Building Bazley's bound for ¹A₁, ³A₁ and ³B₂ in BeH₂⁴⁺ (isosceles triangle with apex angle 120°, R = 2 bohr)

Two electrons move in the continuum around fixed nuclei: H(1) and H(2) are each a distance R from Be, at an angle of 120°, where R = 2. In atomic units Ĥ = h₁ + h₂ + 1/r₁₂, with h = −∇²/2 − 1/r_H(1) − 4/r_Be − 1/r_H(2). Energies omit the nuclear repulsion, 2·4/2 + 1/3.464 ≈ 4.289. The point group is C2v, with H(1) at (0, 1.73, −0.67), Be at (0, 0, 0.33) and H(2) at (0, −1.73, −0.67). In each of the sectors ¹A₁ (totally symmetric), ³A₁ and ³B₂ (transforming like y), the levels are E₀ ≤ E₁ ≤ …, with each multiplet counted once. Which configurations carry the lower bound on E₀?

Bounds are rounded outwards (lower ones down, upper ones up). Gaps and percentages come from the printed numbers.

The states of h below −1.37 are counted by the eigenvalues above 1 of its Birman–Schwinger kernel. Expanding that in 1518 Sturmians, with a bound on the rest, shows that eigenvalue number 15 is at most 0.943, so there are only 14: 7×a₁ + 3×b₂ + 3×b₁ + a₂. Gaussian orbitals |i⟩ approximate those, and 4×b₂ + 7×a₁ + 3×b₁ + a₂ more, marked °, allow for correlation. Bounds on their residuals prove h ≥ Σ eᵢ|i⟩⟨i| − 1.37(1 − P), where P projects on all 29. These are the main ones used below, with their radius about the centre of charge, their mean inverse distance from each kind of centre (which shows where they sit) and their e:

orbital | √⟨r²⟩ | ⟨1/r_H(1)⟩ | ⟨1/r_Be⟩ | e
1a₁ | 0.544 | 0.50 | 4.00 | −9.003
2a₁ | 1.40 | 0.65 | 0.96 | −3.204
1b₂ | 1.43 | 0.64 | 0.93 | −3.165
3a₁ | 1.6 | 0.43 | 1.04 | −2.822
2b₂ | 2.1 | 0.71 | 0.66 | −2.098
4a₁ | 2.1 | 0.71 | 0.64 | −2.034
5a₁ | 2.3 | 0.47 | 0.56 | −1.757
3b₂ | 2.7 | 0.41 | 0.52 | −1.625
6a₁ | 2.6 | 0.38 | 0.52 | −1.600
7a₁ | 3.2 | 0.30 | 0.50 | −1.448
4b₂° | 2.4 | 0.87 | 0.62 | −0.953
9a₁° | 2.3 | 0.47 | 0.77 | −0.809
5b₂° | 2.2 | 0.81 | 0.65 | −0.738
11a₁° | 2.6 | 0.49 | 0.82 | −0.521
7b₂° | 0.97 | 0.54 | 2.61 | 2.657
13a₁° | 0.94 | 0.52 | 2.88 | 3.440
14a₁° | 0.87 | 0.49 | 6.11 | 5.558

Without repulsion a configuration has its bare energy, the sum of its e. A state with an electron outside P is only known to lie above −9.003 − 1.37 = −10.373, a ceiling on every bound from these orbitals. Bazley's projection restores part of the repulsion: by Cauchy–Schwarz, 1/r₁₂ is at least the operator that is (Q r₁₂ Q)⁻¹ on a set Q of configurations and 0 elsewhere, so that replacement lowers every level. A bound is set either by an eigenvalue of the matrix inside Q or by something left outside. Q starts from the lowest configuration. Each later step adds the lowest one outside if that holds the bound down, and otherwise the one that gains most at that step. The first few give a certificate: with their bare energies D on a diagonal and a rounded matrix M ≥ Q r₁₂ Q, completing squares in D + M⁻¹ − x leaves as many negative ones as there are eigenvalues below x. That is done with the exact M⁻¹ and shown rounded, without terms under 0.0005, and rounding M and x can leave it a little below the table's row for the same configurations. The conclusions use each table's last row, and not these short certificates.

¹A₁ has 14·15/2 (a₁⊗a₁) + 7·8/2 (b₂⊗b₂) + 6·7/2 (b₁⊗b₁) + 2·3/2 (a₂⊗a₂) = 157 configurations. From above, 128 correlated Gaussians give −15.6574, which leaves 2.3486 to recover from bare (1a₁)².

added to Q | its bare energy | bound set by | E₀ ≥ | recovered
(1a₁)² | −9.003 − 9.003 = −18.006 | Q's matrix | −16.178 | 77.8%
1a₁ 14a₁° | −9.003 + 5.558 = −3.445 | Q's matrix | −16.137 | 79.6%
1a₁ 2a₁ | −9.003 − 3.204 = −12.207 | Q's matrix | −16.104 | 81.0%
1a₁ 3a₁ | −9.003 − 2.822 = −11.825 | Q's matrix | −16.079 | 82.0%
1a₁ 11a₁° | −9.003 − 0.521 = −9.524 | Q's matrix | −16.055 | 83.1%
1a₁ 7a₁ | −9.003 − 1.448 = −10.451 | Q's matrix | −16.030 | 84.1%
1a₁ 4a₁ | −9.003 − 2.034 = −11.037 | Q's matrix | −16.012 | 84.9%
all 157 |  | Q's matrix | −15.813 | 93.4%

For the first three, with x = −16.109:

rows of M | rows of M⁻¹, to four decimals | diagonal of D + M⁻¹ − x
0.548  −0.094  −0.118 | 1.9091  0.2853  0.1643 | 0.0121
−0.094  0.659  −0.052 | 0.2853  1.5644  0.0787 | 14.2284
−0.118  −0.052  1.461 | 0.1643  0.0787  0.7005 | 4.6025

The quadratic form is about 14.228(v₂ + 0.020v₁ + 0.006v₃)² + 4.602(v₃ + 0.035v₁)² + 0.0007v₁². Outside Q nothing is below 1a₁ 3a₁ at −11.825, so E₀ ≥ −16.109, against the table's −16.104.

³A₁ has 14·13/2 (a₁⊗a₁) + 7·6/2 (b₂⊗b₂) + 6·5/2 (b₁⊗b₁) + 2·1/2 (a₂⊗a₂) = 128 configurations. From above, 256 correlated Gaussians give −11.4726, which leaves 0.7344 to recover from bare 1a₁ 2a₁.

added to Q | its bare energy | bound set by | E₀ ≥ | recovered
1a₁ 2a₁ | −9.003 − 3.204 = −12.207 | 1a₁ 3a₁ | −11.825 | 52.0%
1a₁ 3a₁ | −9.003 − 2.822 = −11.825 | Q's matrix | −11.544 | 90.3%
1a₁ 5a₁ | −9.003 − 1.757 = −10.760 | Q's matrix | −11.534 | 91.6%
1a₁ 4a₁ | −9.003 − 2.034 = −11.037 | Q's matrix | −11.525 | 92.9%
1a₁ 9a₁° | −9.003 − 0.809 = −9.812 | Q's matrix | −11.517 | 94.0%
1a₁ 6a₁ | −9.003 − 1.600 = −10.603 | Q's matrix | −11.510 | 94.9%
1a₁ 13a₁° | −9.003 + 3.440 = −5.563 | Q's matrix | −11.507 | 95.3%
all 128 |  | Q's matrix | −11.479 | 99.1%

For the first three, with x = −11.535:

rows of M | rows of M⁻¹, to four decimals | diagonal of D + M⁻¹ − x
1.501  −0.117  −0.288 | 0.6878  0.0645  0.0863 | 0.0158
−0.117  1.386  −0.104 | 0.0645  0.7299  0.0398 | 0.4399
−0.288  −0.104  2.372 | 0.0863  0.0398  0.4338 | 1.2088

The quadratic form is about 1.209(v₃ + 0.071v₁ + 0.033v₂)² + 0.439(v₂ + 0.141v₁)² + 0.0010v₁². Outside Q nothing is below 1a₁ 4a₁ at −11.037, so E₀ ≥ −11.535, against the table's −11.534.

³B₂ has 14·7 (a₁⊗b₂) + 6·2 (b₁⊗a₂) = 110 configurations. From above, 128 correlated Gaussians give −11.3891, which leaves 0.7789 to recover from bare 1a₁ 1b₂.

added to Q | its bare energy | bound set by | E₀ ≥ | recovered
1a₁ 1b₂ | −9.003 − 3.165 = −12.168 | Q's matrix | −11.467 | 90.0%
1a₁ 2b₂ | −9.003 − 2.098 = −11.101 | Q's matrix | −11.452 | 91.9%
1a₁ 3b₂ | −9.003 − 1.625 = −10.628 | Q's matrix | −11.440 | 93.5%
1a₁ 5b₂° | −9.003 − 0.738 = −9.741 | Q's matrix | −11.434 | 94.2%
1a₁ 4b₂° | −9.003 − 0.953 = −9.956 | Q's matrix | −11.429 | 94.9%
1a₁ 7b₂° | −9.003 + 2.657 = −6.346 | Q's matrix | −11.426 | 95.3%
1b₂ 3a₁ | −3.165 − 2.822 = −5.987 | Q's matrix | −11.423 | 95.6%
all 110 |  | Q's matrix | −11.397 | 99.0%

For the first three, with x = −11.441:

rows of M | rows of M⁻¹, to four decimals | diagonal of D + M⁻¹ − x
1.427  −0.385  −0.301 | 0.7563  0.1386  0.0862 | 0.0293
−0.385  2.045  0.091 | 0.1386  0.5152  −0.0021 | 0.8552
−0.301  0.091  2.494 | 0.0862  −0.0021  0.4114 | 1.2244

The quadratic form is about 1.224(v₃ + 0.070v₁ − 0.002v₂)² + 0.855(v₂ + 0.162v₁)² + 0.0008v₁². Outside Q nothing is below the ceiling at −10.373, so E₀ ≥ −11.441, against the table's −11.440.

Taking out of the full Q every configuration with an orbital of one symmetry lowers the bounds by:

orbitals | ¹A₁ | ³A₁ | ³B₂
a₁ | 2.193 (to bare (1a₁)²) | 0.728 (to bare 1a₁ 2a₁) | 0.771 (to bare 1a₁ 1b₂)
b₂ | 0.034 | 0.006 | 0.771 (to bare 1a₁ 1b₂)
b₁ | 0.036 | 0.004 | 0.003
a₂ | 0.001 | under 0.001 | 0.003

The full bounds took 12 s. In the vector that attains each (uncertified), the slack comes from the projected repulsion and from replacing h by e. Those two parts reach from the unrounded bound up to that vector's own true energy, and so need not add up to the gap to the Gaussians' upper bound. That gap is also given relative to the ionization energy (the ion's ground energy, from a separate trial function, less this level's upper bound: −9.001 + 15.657 = 6.656 for ¹A₁, −9.001 + 11.472 = 2.471 for ³A₁, −9.001 + 11.389 = 2.388 for ³B₂).

sector | leading weights | true − projected repulsion | ⟨h₁ + h₂⟩ − bare | gap
¹A₁ | (1a₁)² 0.988, 1a₁ 2a₁ 0.0038, 1a₁ 3a₁ 0.0026 | 2.2559 − 2.0962 = 0.1597 | 0.0101 | 0.1556 (2.3%)
³A₁ | 1a₁ 2a₁ 0.949, 1a₁ 3a₁ 0.020, 1a₁ 4a₁ 0.015 | 0.6782 − 0.6751 = 0.0031 | 0.0048 | 0.0064 (0.26%)
³B₂ | 1a₁ 1b₂ 0.946, 1a₁ 2b₂ 0.040, 1a₁ 3b₂ 0.0097 | 0.7072 − 0.7032 = 0.0040 | 0.0046 | 0.0079 (0.33%)